Sharing the field among bonds: the XYZ model in a field on a pentagon

Each site has a spin ½ with Pauli matrices X, Y, Z, and a string is a product of these. Enclose the lowest eigenvalue E₀ of
  (a) H = −2X₁X₂ − Y₁Y₂ − Z₁Z₂ − 2X₁X₅ − Y₁Y₅ − Z₁Z₅ − 2X₂X₃ − Y₂Y₃ − Z₂Z₃ − 2X₃X₄ − Y₃Y₄ − Z₃Z₄ − 2X₄X₅ − Y₄Y₅ − Z₄Z₅ − 6Z₁ − 6Z₂ − 6Z₃ − 6Z₄ − 6Z₅
  (b) H = −5X₁X₂ − 2Y₁Y₂ − Z₁Z₂ − 2X₁X₅ + Y₁Y₅ + 2Z₁Z₅ − 5X₂X₃ − 2Y₂Y₃ − Z₂Z₃ − 2X₃X₄ + Y₃Y₄ + 2Z₃Z₄ − 2X₄X₅ + Y₄Y₅ + 2Z₄Z₅ − 4Z₁ − 4Z₂ − 4Z₃ − 4Z₄ − 4Z₅
  (c) H = −4X₁X₂ − Y₁Y₂ − Z₁Z₂ − 4X₁X₅ − Y₁Y₅ − Z₁Z₅ − 4X₂X₃ − Y₂Y₃ − Z₂Z₃ − 4X₃X₄ − Y₃Y₄ − Z₃Z₄ − 4X₄X₅ − Y₄Y₅ − Z₄Z₅ − 2Z₁ − 2Z₂ − 2Z₃ − 2Z₄ − 2Z₅
  (d) H = −2X₁X₂ − Y₁Y₂ − Z₁Z₂ − 2X₁X₅ − Y₁Y₅ − Z₁Z₅ − 2X₂X₃ − Y₂Y₃ − Z₂Z₃ − 2X₃X₄ − Y₃Y₄ − Z₃Z₄ − 2X₄X₅ − Y₄Y₅ − Z₄Z₅ − 8Z₁ − 8Z₂ − 8Z₃ − 8Z₄ − 8Z₅

Bounds are rounded outwards (lower ones down, upper ones up). Percentages come from the rounded numbers as printed.

(a) Giving each term its own lowest eigenvalue, E₀ ≥ −50. On one bond, ZZ = q = ±1 is conserved, so YY = −qXX and the second Z is q times the first. That leaves two anticommuting strings, so xXX + yYY + zZZ with fields −b and −b′ has the lowest level qz − √((x − qy)² + (b + qb′)²), listed below for q = 1 and then −1. Each site's field may be divided among its bonds so as to raise the total. Split H into the left sides of
  −2X₁X₂ − Y₁Y₂ − Z₁Z₂ − 3Z₁ − 3Z₂ ≥ min(−1 − √(1² + 6²), 1 − √(3² + 0²)) = −1 − √37
  −2X₁X₅ − Y₁Y₅ − Z₁Z₅ − 3Z₁ − 3Z₅ ≥ −1 − √37
  −2X₂X₃ − Y₂Y₃ − Z₂Z₃ − 3Z₂ − 3Z₃ ≥ −1 − √37
  −2X₃X₄ − Y₃Y₄ − Z₃Z₄ − 3Z₃ − 3Z₄ ≥ −1 − √37
  −2X₄X₅ − Y₄Y₅ − Z₄Z₅ − 3Z₄ − 3Z₅ ≥ −1 − √37
So E₀ ≥ −5 − 5√37 ≥ −35.4139.

For an upper bound, take the state with Z₁ = Z₂ = Z₃ = Z₄ = Z₅ = 1. Only products of the fixed strings have nonzero means, so ⟨X₁X₂⟩ = ⟨Y₁Y₂⟩ = ⟨X₁X₅⟩ = ⟨Y₁Y₅⟩ = ⟨X₂X₃⟩ = ⟨Y₂Y₃⟩ = ⟨X₃X₄⟩ = ⟨Y₃Y₄⟩ = ⟨X₄X₅⟩ = ⟨Y₄Y₅⟩ = 0, ⟨Z₁Z₂⟩ = ⟨Z₁Z₅⟩ = ⟨Z₂Z₃⟩ = ⟨Z₃Z₄⟩ = ⟨Z₄Z₅⟩ = 1. This gives ⟨H⟩ = −1 − 1 − 1 − 1 − 1 − 6 − 6 − 6 − 6 − 6 = −35.

Hence −35.4139 ≤ E₀ ≤ −35, a gap of 1.2% of the trial energy's depth below the spectrum's mean (at 0). Numerically (uncertified) E₀ ≈ −35.1872, so the lower bound has 55% of the slack.

(b) Term by term, E₀ ≥ −51. Split H into the left sides of
  −5X₁X₂ − 2Y₁Y₂ − Z₁Z₂ − 2Z₁ − 2Z₂ ≥ min(−1 − √(3² + 4²), 1 − √(7² + 0²)) = −6
  −2X₁X₅ + Y₁Y₅ + 2Z₁Z₅ − 2Z₁ − 2Z₅ ≥ min(2 − √(3² + 4²), −2 − √(1² + 0²)) = −3
  −5X₂X₃ − 2Y₂Y₃ − Z₂Z₃ − 2Z₂ − 2Z₃ ≥ −6
  −2X₃X₄ + Y₃Y₄ + 2Z₃Z₄ − 2Z₃ − 2Z₄ ≥ −3
  −2X₄X₅ + Y₄Y₅ + 2Z₄Z₅ − 2Z₄ − 2Z₅ ≥ −3
So E₀ ≥ −21.

Both values of q tie on every bond, as these fields are tuned to make a product state exact. With ⟨Z⟩ = 1/2 and ⟨X⟩ = √3/2 on every site, ⟨H⟩ = −16·(3/4) + 4·(1/4) − 20·(1/2) = −21. The bounds meet, so E₀ = −21.

(c) Term by term, E₀ ≥ −40. Split H into the left sides of
  −4X₁X₂ − Y₁Y₂ − Z₁Z₂ − Z₁ − Z₂ ≥ min(−1 − √(3² + 2²), 1 − √(5² + 0²)) = −1 − √13
  −4X₁X₅ − Y₁Y₅ − Z₁Z₅ − Z₁ − Z₅ ≥ −1 − √13
  −4X₂X₃ − Y₂Y₃ − Z₂Z₃ − Z₂ − Z₃ ≥ −1 − √13
  −4X₃X₄ − Y₃Y₄ − Z₃Z₄ − Z₃ − Z₄ ≥ −1 − √13
  −4X₄X₅ − Y₄Y₅ − Z₄Z₅ − Z₄ − Z₅ ≥ −1 − √13
So E₀ ≥ −5 − 5√13 ≥ −23.0278.

For an upper bound, take these blocks side by side (unnormalized, with Z = 1 on ↑):
  6|↑↑⟩ + 4|↑↓⟩ + 4|↓↑⟩ + 3|↓↓⟩ on sites 1 and 5, with ⟨X₁⟩ = ⟨X₅⟩ = 72/77, ⟨Y₁⟩ = ⟨Y₅⟩ = 0, ⟨Z₁⟩ = ⟨Z₅⟩ = 27/77, ⟨X₁X₅⟩ = 68/77, ⟨Y₁Y₅⟩ = −4/77, ⟨Z₁Z₅⟩ = 13/77
  6|↑↑⟩ + 4|↑↓⟩ + 4|↓↑⟩ + 3|↓↓⟩ on sites 2 and 3, with ⟨X₂⟩ = ⟨X₃⟩ = 72/77, ⟨Y₂⟩ = ⟨Y₃⟩ = 0, ⟨Z₂⟩ = ⟨Z₃⟩ = 27/77, ⟨X₂X₃⟩ = 68/77, ⟨Y₂Y₃⟩ = −4/77, ⟨Z₂Z₃⟩ = 13/77
  3|↑⟩ + 2|↓⟩ on site 4, with ⟨X₄⟩ = 12/13, ⟨Y₄⟩ = 0, ⟨Z₄⟩ = 5/13
A term's mean is the product of its parts' means in the blocks. This gives ⟨H⟩ = −4·(72/77)·(72/77) − (27/77)·(27/77) − 4·(68/77) + 4/77 − 13/77 − 4·(68/77) + 4/77 − 13/77 − 4·(72/77)·(12/13) − (27/77)·(5/13) − 4·(12/13)·(72/77) − (5/13)·(27/77) − 2·(27/77) − 2·(27/77) − 2·(27/77) − 2·(5/13) − 2·(27/77) ≤ −21.6682.

Hence −23.0278 ≤ E₀ ≤ −21.6682, a gap of 6.3% of the trial energy's depth below the spectrum's mean (at 0). Numerically E₀ ≈ −21.7853, so the lower bound has 91% of the slack.

(d) Term by term, E₀ ≥ −60. Split H into the left sides of
  −2X₁X₂ − Y₁Y₂ − Z₁Z₂ − 4Z₁ − 4Z₂ ≥ min(−1 − √(1² + 8²), 1 − √(3² + 0²)) = −1 − √65
  −2X₁X₅ − Y₁Y₅ − Z₁Z₅ − 4Z₁ − 4Z₅ ≥ −1 − √65
  −2X₂X₃ − Y₂Y₃ − Z₂Z₃ − 4Z₂ − 4Z₃ ≥ −1 − √65
  −2X₃X₄ − Y₃Y₄ − Z₃Z₄ − 4Z₃ − 4Z₄ ≥ −1 − √65
  −2X₄X₅ − Y₄Y₅ − Z₄Z₅ − 4Z₄ − 4Z₅ ≥ −1 − √65
So E₀ ≥ −5 − 5√65 ≥ −45.3113.

For an upper bound, take the state with Z₁ = Z₂ = Z₃ = Z₄ = Z₅ = 1. Then ⟨X₁X₂⟩ = ⟨Y₁Y₂⟩ = ⟨X₁X₅⟩ = ⟨Y₁Y₅⟩ = ⟨X₂X₃⟩ = ⟨Y₂Y₃⟩ = ⟨X₃X₄⟩ = ⟨Y₃Y₄⟩ = ⟨X₄X₅⟩ = ⟨Y₄Y₅⟩ = 0, ⟨Z₁Z₂⟩ = ⟨Z₁Z₅⟩ = ⟨Z₂Z₃⟩ = ⟨Z₃Z₄⟩ = ⟨Z₄Z₅⟩ = 1. This gives ⟨H⟩ = −1 − 1 − 1 − 1 − 1 − 8 − 8 − 8 − 8 − 8 = −45.

Hence −45.3113 ≤ E₀ ≤ −45, a gap of 0.69% of the trial energy's depth below the spectrum's mean (at 0). Numerically E₀ ≈ −45.1428, so the lower bound has 54% of the slack.